Building the Kantorovich potential of four electrons on 8 sites of a body-centred cubic lattice

A finite lattice model has four electrons, at most one per site. With coordinates in units of 1/√3, the sites are A (0,1,0), B (2,3,0), C (1,0,1), D (1,2,1), E (3,4,1), F (0,1,2), G (2,1,2), H (1,2,3). The screened pair energy 120 exp(−r/3)/r is rounded to w = 86, 71, 43, 33, 31, 21, 20 at squared distances r² = 1, 4/3, 8/3, 11/3, 4, 19/3, 20/3. The mean occupations are ρ = A 0.3, B 0.7, C 0.6, D 0.25, E 0.6, F 0.4, G 0.65, H 0.5. A plan is a mixture of configurations (lists of occupied sites) with these means, and V is the least mean repulsion of any plan. No quantum state with these occupations has less.

The pair energies are
   B  C  D  E  F  G  H
A 43 86 86 21 71 43 33
B    33 86 86 31 43 33
C       71 20 86 86 43
D          43 86 86 71
E             21 33 31
F                71 86
G                   86

Given any potential u on the sites, call a configuration's repulsion minus its sum of u its net energy. If c is the lowest of the 70 net energies, averaging gives V ≥ c + Σ u_i ρ_i. Start from the Hartree potential Σ_{j≠i} w_ij ρ_j, rounded: u = A 189, B 163, C 190, D 280, E 135, F 218, G 207, H 185. The lowest is CDEH, with c = 279 − 190 − 280 − 135 − 185 = −511, so V ≥ −511 + 750.05 = 239.05.

If every lowest configuration has at most k electrons in a set S, but ρ(S) > k, raising u on S by δ gains δ(ρ(S) − k), until a fuller configuration ties. Each step scans many sets for an S with a large gain. It lists the configurations that are lowest, then one that ties with them soonest and its present net energy.
1. S = BCEFGH has ρ = 3.45 but gets 3 from CDEH. BCFH has 4 there, at 312 − 163 − 190 − 218 − 185 = −444, so δ = 67. Now u = (189, 230, 257, 280, 202, 285, 274, 252), c = −712, V ≥ 269.2.
2. S = AGH has ρ = 1.45 but gets 1 from BCFH, CDEH. AEGH has 3 there, at 247 − 189 − 202 − 274 − 252 = −670, so δ = 42/2 = 21. Now u = (210, 230, 257, 280, 202, 285, 295, 273), c = −733, V ≥ 278.65.
3. S = ABCDEG has ρ = 3.1 but gets at most 3 from AEGH, BCFH, BFGH, CDEH. CDEG has 4 there, at 339 − 257 − 280 − 202 − 295 = −695, so δ = 38. Now u = (248, 268, 295, 318, 240, 285, 333, 273), c = −847, V ≥ 282.45.
4. S = ABCDF has ρ = 2.25 but gets at most 2 from AEGH, CDEG, CDEH. ABFG has 3 there, at 302 − 248 − 268 − 285 − 333 = −832, so δ = 15. Now u = (263, 283, 310, 333, 240, 300, 333, 273), c = −877, V ≥ 286.2.
5. S = ABCE has ρ = 2.2 but gets 2 from ABFG, CDEG, CDEH. BCEG has 3 there, at 301 − 283 − 310 − 240 − 333 = −865, so δ = 12. Now u = (275, 295, 322, 333, 252, 300, 333, 273), c = −901, V ≥ 288.6.
6. S = BEFH has ρ = 2.2 but gets at most 2 from ABFG, BCEG, CDEG, CDEH. BCEH has 3 there, at 246 − 295 − 322 − 252 − 273 = −896, so δ = 5. Now u = (275, 300, 322, 333, 257, 305, 333, 278), c = −911, V ≥ 289.6.
7. S = GH has ρ = 1.15 but gets 1 from ABFG, BCEG, BCEH, CDEH. BCGH has 2 there, at 324 − 300 − 322 − 333 − 278 = −909, so δ = 2. Now u = (275, 300, 322, 333, 257, 305, 335, 280), c = −913, V ≥ 289.9.
8. S = EFGH has ρ = 2.15 but gets 2 from ABFG, BCEG, BCEH, BCGH, CDEH. AEFG has 3 there, at 260 − 275 − 257 − 305 − 335 = −912, so δ = 1. Now u = (275, 300, 322, 333, 258, 306, 336, 281), c = −915, V ≥ 290.05.

The lowest configurations can now be mixed into ρ, and such a plan attains the bound:
probability | configuration | repulsion | sum of u
0.25 | ABFG | 43 + 71 + 43 + 31 + 43 + 71 = 302 | 1217
0.25 | CDEH | 71 + 20 + 43 + 43 + 71 + 31 = 279 | 1194
0.15 | BCGH | 33 + 43 + 33 + 86 + 43 + 86 = 324 | 1239
0.1 | BCEG | 33 + 86 + 43 + 20 + 86 + 33 = 301 | 1216
0.1 | BCEH | 33 + 86 + 33 + 20 + 43 + 31 = 246 | 1161
0.1 | BEFG | 86 + 31 + 43 + 21 + 33 + 71 = 285 | 1200
0.05 | AEFG | 21 + 71 + 43 + 21 + 33 + 71 = 260 | 1175
Hence V = 0.25·302 + 0.25·279 + 0.15·324 + 0.1·301 + 0.1·246 + 0.1·285 + 0.05·260 = 290.05, which is 85.02 below the mean field, Σ_{i<j} w_ij ρ_i ρ_j = 375.07. Relative to that 85.02, the gap was 60% initially, 13% after step 2, 4.5% after step 4, 0.53% after step 6 and 0.18% after step 7.

Since c doesn't depend on ρ, the same u is a tangent bound for every other density:
charge moved | tangent bound | exact | an optimal plan
0.1 from D to C | 290.05 − 0.1·11 = 288.95 | 289.05 | 0.2 BCEH + 0.15 ABFG + 0.15 AEFG + 0.15 BCGH + 0.15 CDEH + 0.1 BCEG + 0.1 BCFG
0.1 from H to D | 290.05 + 0.1·52 = 295.25 | 296.05 | 0.3 ABFG + 0.3 CDEH + 0.2 BCEG + 0.1 BEFG + 0.05 BCDH + 0.05 BCGH
0.25 from D to B | 290.05 − 0.25·33 = 281.8 | 281.8 | 0.35 BCEH + 0.25 ABFG + 0.15 BCGH + 0.1 BCEG + 0.1 BEFG + 0.05 AEFG
0.25 from E to G | 290.05 + 0.25·78 = 309.55 | 311.15 | 0.4 BCGH + 0.25 ABFG + 0.1 CDEG + 0.1 CDEH + 0.05 AEFG + 0.05 BEFG + 0.05 DEFG